Six quantum particles joined as a network of 13 bonds: bounds from springs

Six distinguishable particles of mass 1 move in the one-dimensional continuum at zero total momentum. They are bonded along 12, 13, 14, 15, 16, 23, 24, 25, 26, 34, 35, 45, 56, and H = Σpᵢ²/2mᵢ + Σ_bonds v(r), with ħ = 1. Bound the ground-state energy E for v = √r and v = r.

Bounds are rounded outwards (lower ones down, upper ones up), and the constants in their formulas in the safe direction. Percentages come from the printed numbers.

If the kinetic energy is at least Σap², with each p conjugate to its bond, then E is at least the sum of the lowest levels e(a) of ap² + v. The naive split divides each particle's 1/2m equally among its bonds. Any springs kr²/2 on the bonds give a split that wastes nothing: if their ground state has ⟨r²⟩ = (1/2)D on a bond, then a = kD²/2 and p = Σₗ⟨rₗ·r⟩pₗ/⟨r²⟩ (optimized Hall–Post). In the tables D, a and e are rounded down in turn, and sums count each bond of a row. For k = 1 the normal modes' z = ω² solve (z − 3)(z − 5)(z − 6)³ = 0, and are 3, 5, 6, 6, 6, so Σω = ΣD ≈ 11.32.
bonds | naive a | D | a
12, 15, 25 | 1/10 + 1/10 = 1/5 | 0.816496 | 0.333332
13, 14, 23, 24, 35, 45 | 1/10 + 1/8 = 9/40 | 0.864162 | 0.373387
16, 26, 56 | 1/10 + 1/6 = 4/15 | 0.929231 | 0.431735
34 | 1/8 + 1/8 = 1/4 | 0.894427 | 0.399999

For v = √r, scaling gives e(a) ≥ 1.05961 a^(1/5). The best springs obey k ∝ 1/D^(3/4), solved by iteration (0.05 s) and rounded.
bond | naive e | e at k = 1 | tuned k | D | a | e
12 (×3) | 0.767 | 0.850592 | 1 | 0.83117 | 0.34542 | 0.856673
13 (×6) | 0.786 | 0.870117 | 0.95 | 0.88555 | 0.37249 | 0.869699
16 (×3) | 0.813 | 0.895755 | 0.89 | 0.97322 | 0.42148 | 0.891459
34 | 0.803 | 0.882181 | 0.93 | 0.92155 | 0.39490 | 0.879920
Summing over bonds gives E ≥ 10.259 (naive), 11.341924 (k = 1) and 11.342510 (tuned k). Parabolas α + 0.948 kr²/2 that touch v lie above it, so envelope theory gives Σα + (1/2)Σω ≤ 8.028 + 5.499 × √0.948, and E ≤ 13.383. A Gaussian with variances sD has ⟨H⟩ ≤ 1.3746/s + 10.396 s^(1/4), so E ≤ 11.441 at s = 0.601. Write it as exp(−ρ²/4s). Any function of this hyperradius ρ sees at most −1.0997∇² + 7.2254 √ρ in 5 dimensions, the operator that reproduces those terms, so E ≤ 11.407. A sum of 50 Gaussians reaches 11.393 (14 s).
Thus 11.342510 ≤ E ≤ 11.393. Relative to the best upper bound, the three splits fall short by 10%, 0.45% and 0.44%, and the envelope misses by 17%. Tuning the springs closes 1% of the gap left at k = 1.

For v = r, scaling gives e(a) ≥ 1.01879 a^(1/3). The best springs obey k ∝ 1/√D, solved by iteration (0.05 s) and rounded.
bond | naive e | e at k = 1 | tuned k | D | a | e
12 (×3) | 0.5957 | 0.706388 | 1 | 0.825488 | 0.340715 | 0.711565
13 (×6) | 0.6196 | 0.733619 | 0.97 | 0.877283 | 0.373268 | 0.733541
16 (×3) | 0.6557 | 0.769999 | 0.93 | 0.956308 | 0.425254 | 0.766127
34 | 0.6417 | 0.750650 | 0.95 | 0.911921 | 0.395009 | 0.747515
Summing over bonds gives E ≥ 8.1135 (naive), 9.581525 (k = 1) and 9.581837 (tuned k). Parabolas α + 1.8 kr²/2 that touch v lie above it, so envelope theory gives Σα + (1/2)Σω ≤ 3.7401 + 5.5584 × √1.8, and E ≤ 11.1975. A Gaussian with variances sD has ⟨H⟩ ≤ 1.3896/s + 9.7615 √s, so E ≤ 9.6326 at s = 0.433. Functions of its hyperradius see at most −1.1117∇² + 4.5879 ρ in 5 dimensions, so E ≤ 9.6141. A sum of 50 Gaussians reaches 9.6072 (13 s).
Thus 9.581837 ≤ E ≤ 9.6072. Relative to the best upper bound, the three splits fall short by 16%, 0.27% and 0.26%, and the envelope misses by 17%. Tuning the springs closes 1% of the gap left at k = 1.